Is there a gap in the truncated ν = 1/3 Haldane pseudopotential on a thin cylinder?

Spinless fermions fill an infinite row of Landau orbitals, at any filling, with H = Σ(nᵢnᵢ₊₂ + κqᵢ†qᵢ), qᵢ = cᵢ₊₁cᵢ₊₂ − λcᵢcᵢ₊₃, κ = 1/4 and λ = 1/3. Each nᵢnᵢ₊₂ is shared equally by the two four-site terms that contain it. In occupation numbers H = Σhᵢ, where hᵢ acts on 4 consecutive sites as (5/18)P₁ + (1/2)P₂ + (3/4)P₃ + (19/36)P₄ + (23/18)P₅, with orthogonal projectors on
P₁: 3|0110⟩ − |1001⟩
P₂: the span of |0101⟩, |1010⟩
P₃: the span of |0111⟩, |1110⟩
P₄: the span of |1011⟩, |1101⟩
P₅: |1111⟩
Bound Δ, the infimum of the positive spectrum over all finite defects and domain walls between zero-energy states.

All bounds are rounded outwards (lower ones down, upper ones up), and the certificate's g − Σa is rounded down. The percentage width comes from the printed bounds, as does the percentage after “at least”, which is rounded down.

The moves conserve the count N(1). Up to period 3, the repeating pattern on which no term acts is 0.

Upper bounds. H maps a finite defect in such patterns only to other shapes and positions of it, and any positive level among these is at least Δ. A search of hundreds of defects for low levels gave these examples:
- …000 100011 000…, …000 1001001 000… and …000 110001 000… form a closed class, which stays in place. On it 36H = [[9,−3,0], [−3,2,−3], [0,−3,9]]. Here there is 1 zero mode, and the next level is 1/4.
- …000 11000011 000…, …000 100100011 000…, …000 110001001 000…, …000 1001001001 000… and …000 1000110001 000… form a closed class, which stays in place. On it 36H = [[18,−3,−3,0,0], [−3,10,0,−3,0], [−3,0,10,−3,0], [0,−3,−3,3,−3], [0,0,0,−3,9]]. Here there is 1 zero mode, and the next level is at most 0.2403, a root of 2592x³ − 2880x² + 996x − 109.
- …000 1100011 000…, …000 10010011 000…, …000 11001001 000…, …000 10001101 000…, …000 10110001 000… and …000 100101001 000… form a closed class, which stays in place. On it 36H = [[18,−3,−3,0,0,0], [−3,11,0,−3,0,−3], [−3,0,11,0,−3,−3], [0,−3,0,46,0,0], [0,0,−3,0,46,0], [0,−3,−3,0,0,38]]. Here the lowest level is at most 0.2306.

On 5 sites, h₁+h₂ splits the strings on which it acts into connected classes:
00101 (and 1 more with this spectrum): 1/2
00110 01001 (and 1 more with this spectrum): [[9,−3], [−3,1]]/36, eigenvalues 0, 5/18
00111 (and 1 more with this spectrum): 3/4
01010 (and 1 more with this spectrum): 1
01011 (and 1 more with this spectrum): 37/36
01101 10011 (and 1 more with this spectrum): [[28,−3], [−3,1]]/36, characteristic polynomial 1296x² − 1044x + 19, eigenvalues (29 − 3√85)/72, (29 + 3√85)/72
01110: 3/2
01111 (and 1 more with this spectrum): 73/36
10111 (and 1 more with this spectrum): 23/18
11011: 19/18
11111: 23/9

On 7 sites, h₁+h₂+h₃+h₄ has these lowest classes:
0000101 (and 3 more with this spectrum): 1/2
0000110 0001001 (and 3 more with this spectrum): [[9,−3], [−3,1]]/36, eigenvalues 0, 5/18
0000111 (and 3 more with this spectrum): 3/4
0001101 0010011 (and 1 more with this spectrum): [[28,−3], [−3,1]]/36, characteristic polynomial 1296x² − 1044x + 19, eigenvalues (29 − 3√85)/72, (29 + 3√85)/72
0010110 0011001 0100101 (and 1 more with this spectrum): [[46,−3,0], [−3,10,−3], [0,−3,19]]/36, characteristic polynomial 46656x³ − 97200x² + 54216x − 8155, eigenvalues 0.246, 0.552, 1.28
0011010 0100110 0101001 (and 1 more with this spectrum): [[46,−3,0], [−3,10,−3], [0,−3,37]]/36, eigenvalues 0.262, 1.04, 1.28
0101101 0110011 1001011 (and 1 more with this spectrum): [[65,−3,0], [−3,10,−3], [0,−3,38]]/36, eigenvalues 0.264, 1.06, 1.81
0110001 1000110 1001001: [[9,0,−3], [0,9,−3], [−3,−3,2]]/36, eigenvalues 0, 1/4, 11/36
0110101 1001101 1010011 (and 1 more with this spectrum): [[64,−3,0], [−3,29,−3], [0,−3,19]]/36, eigenvalues 0.504, 0.822, 1.78

A short certificate, checked exactly, is M = 0.1{h₁,h₂} + 0.4{h₂,h₃} + 0.4{h₃,h₄} + 0.1{h₄,h₅} + 0.45{h₁,h₃} + 0.2{h₂,h₄} + 0.35{h₃,h₅} + 0.5{h₁,h₄} + 0.5{h₂,h₅} + {h₁,h₅} + ΣᵢΣ_P aᵢ(P) g(P) Pᵢ ≥ 0, where h = Σg(P) P:
projector | g | a₁, a₂, a₃, a₄, a₅ | g − Σa
P₁ | 5/18 | 0.03, 0.03, 0.01, 0.03, 0.03 | 0.147
P₂ | 1/2 | 0.15, 0.1, −0.05, 0.08, 0.08 | 0.14
P₃ | 3/4 | 0.5, −0.2, 0, −0.2, 0.51 | 0.14
P₄ | 19/36 | 0.07, 0.2, −0.2, 0.2, 0.11 | 0.147
P₅ | 23/18 | 1.2, −0.4, −0.4, −0.4, 1.13 | 0.147
The anticommutators have total weight 1 at each distance up to 4, as in H², and farther terms commute and have products ≥ 0. So the translates of M add up to at most H² − 0.14H, and Δ ≥ 0.14.

Lower bounds. Let εₘ be the least nonzero level of m consecutive terms with open ends. Terms more than 3 apart commute, so their products are ≥ 0, and ‖h‖ ≤ 23/18. Squaring the block and adding its translates, as Knabe did, then gives Δ ≥ (mεₘ − 3² × 23/18)/(m − 3), which no length below makes positive. More flexibly, a semidefinite program makes Σᵢⱼhᵢhⱼ/(m − |i − j|) − γΣhᵢ/m + Y⊗1 − 1⊗Y ≥ 0 on the block, where Y acts on the excited states of m − 1 terms, within each class of strings that they connect. Over all translates Y cancels and only distant products are missing, so H² ≥ γH and Δ ≥ γ.
m | largest matrix | εₘ ≥ | in the class of | unknowns in Y | γ | seconds
4 | 3 | 0.0186 | 0001101 | 58 | 0.175 | 0.2
5 | 6 | 0.0166 | 01100011 | 138 | 0.205 | 0.5
6 | 6 | 0.0166 | 001100011 | 327 | 0.219 | 1
7 | 10 | 0.0166 | 0001100011 | 760 | 0.2227 | 3
8 | 10 | 0.0166 | 00001100011 | 1756 | 0.2252 | 7
9 | 20 | 0.0166 | 000001100011 | 4051 | 0.2268 | 22

What mattered at m = 8. Each version of that inequality is limited by a worst block state (uncertified), whose products at distance 0, 1, … add up to about the best γ, in units of its energy. With Y = 0 it has 17, 32, ≈0, 1, 1, ≈0, 32, 17% of its energy on successive terms (averaged over degenerate states), whereas Y forces equal shares.
version | % of its energy in the leading parts of h | products by distance | γ
Y = 0 | P₁: 65, P₄: 35 | 0.365, −0.392, ≈0, −0.008, ≈0, ≈0, ≈0, ≈0 | none
no products beyond distance 3 | P₁: 87, P₂: 10, P₄: 3 | 0.307, 0.034, −0.050, −0.078 | 0.213
full | P₁: 98, P₂: 2, the rest: <1 | 0.282, 0.006, −0.007, −0.056, ≈0, ≈0, 0.001, 0.0004 | 0.2252

So 0.2268 ≤ Δ ≤ 0.2306, a width of 1.6% of the upper bound. The level ε₉ ≤ 0.0167, with 17, 33, ≈0, ≈0, <1, ≈0, ≈0, 33, 17% of its energy on successive terms (averaged over its degenerate states), lies at least 92% below Δ: the ends put it inside the bulk gap.